Weighted Anderson clusters for the spin-½ Heisenberg zigzag ladder with unequal legs

Each cell n ∈ ℤ has spins aₙ and bₙ of length ½ (ħ = 1), and

H = Σₙ [aₙ·bₙ + bₙ·aₙ₊₁ + 2 aₙ·aₙ₊₁ − bₙ·bₙ₊₁].

Bound the ground-state energy per cell, e, by sharing each coupling among its copies in a finite cluster, equally and then optimally.

Gaps come from the printed, rounded bounds.

If the translates of K add up to H, then e is at least K's lowest level. All bounds are verified and rounded outwards. On the consecutive sites a₁, b₁, a₂, b₂ (written a₁…b₂), equal shares give

K = (1/2) (a₁·b₁ + a₂·b₂) + b₁·a₂ + 2 a₁·a₂ − b₁·b₂.

For total spin 1, with a₁ + b₁ and a₁ + b₁ + a₂ of lengths (0, ½), (1, ½) or (1, 3/2), the matrix is [[−1/4, −√3/3, −√6/6], [−√3/3, −19/12, √2/3], [−√6/6, √2/3, 13/12]]. The sectors of K begin at −0.75 for total spin 0 (2 multiplets), −(1 + 2√10)/4 ≈ −1.8311 for 1 (3) and 0.75 for 2 (1). So e ≥ −1.832.

The lowest multiplet has ⟨a₁·b₁⟩ = 0.15 and ⟨a₂·b₂⟩ = −0.15. To first order, moving part of a positive coupling to a copy with a higher mean raises the level. Optimizing and rounding gives

K = a₁·b₁ + b₁·a₂ + 2 a₁·a₂ − b₁·b₂.

For total spin 1, with a₁ + b₁ and a₁ + b₁ + a₂ of lengths (0, ½), (1, ½) or (1, 3/2), the matrix is [[−3/4, −√3/3, −√6/6], [−√3/3, −17/12, √2/6], [−√6/6, √2/6, 17/12]]. The sectors of K begin at −0.75 for total spin 0, −1.75 for 1 and 0.75 for 2. So e ≥ −1.75.

Matrix-product states of bond dimension χ give e ≤ −1.161 (χ = 2), −1.205 (χ = 4), −1.213 (χ = 8) and −1.215 (χ = 16 to 48). For 12 of the 22 clusters tried, picked by their results, the table has the lower bound with equal shares, that level's total spin, and the bound with optimized shares. A gap is the distance to −1.215 as a fraction of |e| ≈ 1.215.

cluster | spins | states | equal shares | total spin | gap | optimized | gap | time
a₁…b₂ | 4 | 16 | −1.832 | 1 | 51% | −1.75 | 44% | 0.03 s
a₁…a₃ | 5 | 32 | −1.453 | ½ | 20% | −1.340 | 10% | 0.02 s
a₁…b₃ | 6 | 64 | −1.515 | 1 | 25% | −1.337 | 10% | 0.02 s
a₁…a₄ | 7 | 128 | −1.358 | 3/2 | 12% | −1.296 | 6.7% | 0.03 s
a₁…b₄ | 8 | 256 | −1.376 | 2 | 13% | −1.293 | 6.4% | 0.2 s
a₁…a₅ | 9 | 512 | −1.344 | 3/2 | 11% | −1.274 | 4.9% | 0.4 s
a₁…b₅ | 10 | 1024 | −1.374 | 2 | 13% | −1.274 | 4.9% | 1 s
a₁…a₆ | 11 | 2048 | −1.298 | 3/2 | 6.8% | −1.251 | 3.0% | 0.9 s
a₁…b₆ | 12 | 4096 | −1.334 | 2 | 9.8% | −1.250 | 2.9% | 3 s
a₁…a₇ | 13 | 8192 | −1.298 | 5/2 | 6.8% | −1.246 | 2.6% | 9 s
b₁…b₇ | 13 | 8192 | −1.359 | 5/2 | 12% | −1.249 | 2.8% | 8 s
a₁…b₇ | 14 | 16384 | −1.316 | 3 | 8.3% | −1.245 | 2.5% | 15 s

So −1.245 ≤ e ≤ −1.215. The lower bound comes from the row a₁…b₇, by a separate certificate that is not printed. Optimized, a₁…a₄ already beats the −1.298 of eleven spins with equal shares. On a₁…a₆ optimizing gains 0.047. With the rest kept equal, reweighting aₙ·bₙ and bₙ·aₙ₊₁ alone recovers 40% of the unrounded gain; aₙ·aₙ₊₁ alone, 42%; bₙ·bₙ₊₁ alone, 1% (separate gains need not add up).

On a₁…b₇, the rounded shares below, listed from left to right, prove e ≥ −1.249. This cluster's −1.245 in the table above uses the shares before rounding. At the optimum, some state of the lowest level gives all copies of a term one mean. The means are uncertified.

term | copies' means at equal shares | new shares | common mean at the optimum | trial state
aₙ·bₙ | 0.004, −0.04, −0.12, 0.05, −0.19, 0.11, −0.32 | 0.06, 0.14, 0.24, 0.26, 0.19, 0.1, 0.01 | −0.078 | −0.091
bₙ·aₙ₊₁ | −0.03, −0.16, 0.05, −0.21, 0.08, −0.25 | 0.08, 0.18, 0.27, 0.25, 0.16, 0.06 | −0.081 | −0.091
aₙ·aₙ₊₁ | −0.67, −0.25, −0.54, −0.35, −0.42, −0.51 | 0.1, 0.34, 0.52, 0.54, 0.37, 0.13 | −0.421 | −0.396
bₙ·bₙ₊₁ | 0.24, 0.25, 0.24, 0.25, 0.24, 0.25 | −0.12, −0.21, −0.24, −0.25, −0.12, −0.06 | 0.244 | 0.242

Periodic rings have the uncertified energies per cell −1.2102 for 6 cells (above [−1.245, −1.215]), −1.1927 for 7 (above) and −1.2216 for 8 (inside).

With coupling J on bₙ·bₙ₊₁, the cluster a₁…b₂ has these rounded best shares. The upper bounds use χ ≤ 16.

J | equal-share bound | shares of aₙ·bₙ | e ≥ | e ≤
−0.25 | −1.645 | 1, 0 | −1.5625 | −1.036
−0.5 | −1.707 | 1, 0 | −1.625 | −1.095
−1.5 | −1.956 | 1, 0 | −1.875 | −1.336
−2 | −2.081 | 1, 0 | −2 | −1.458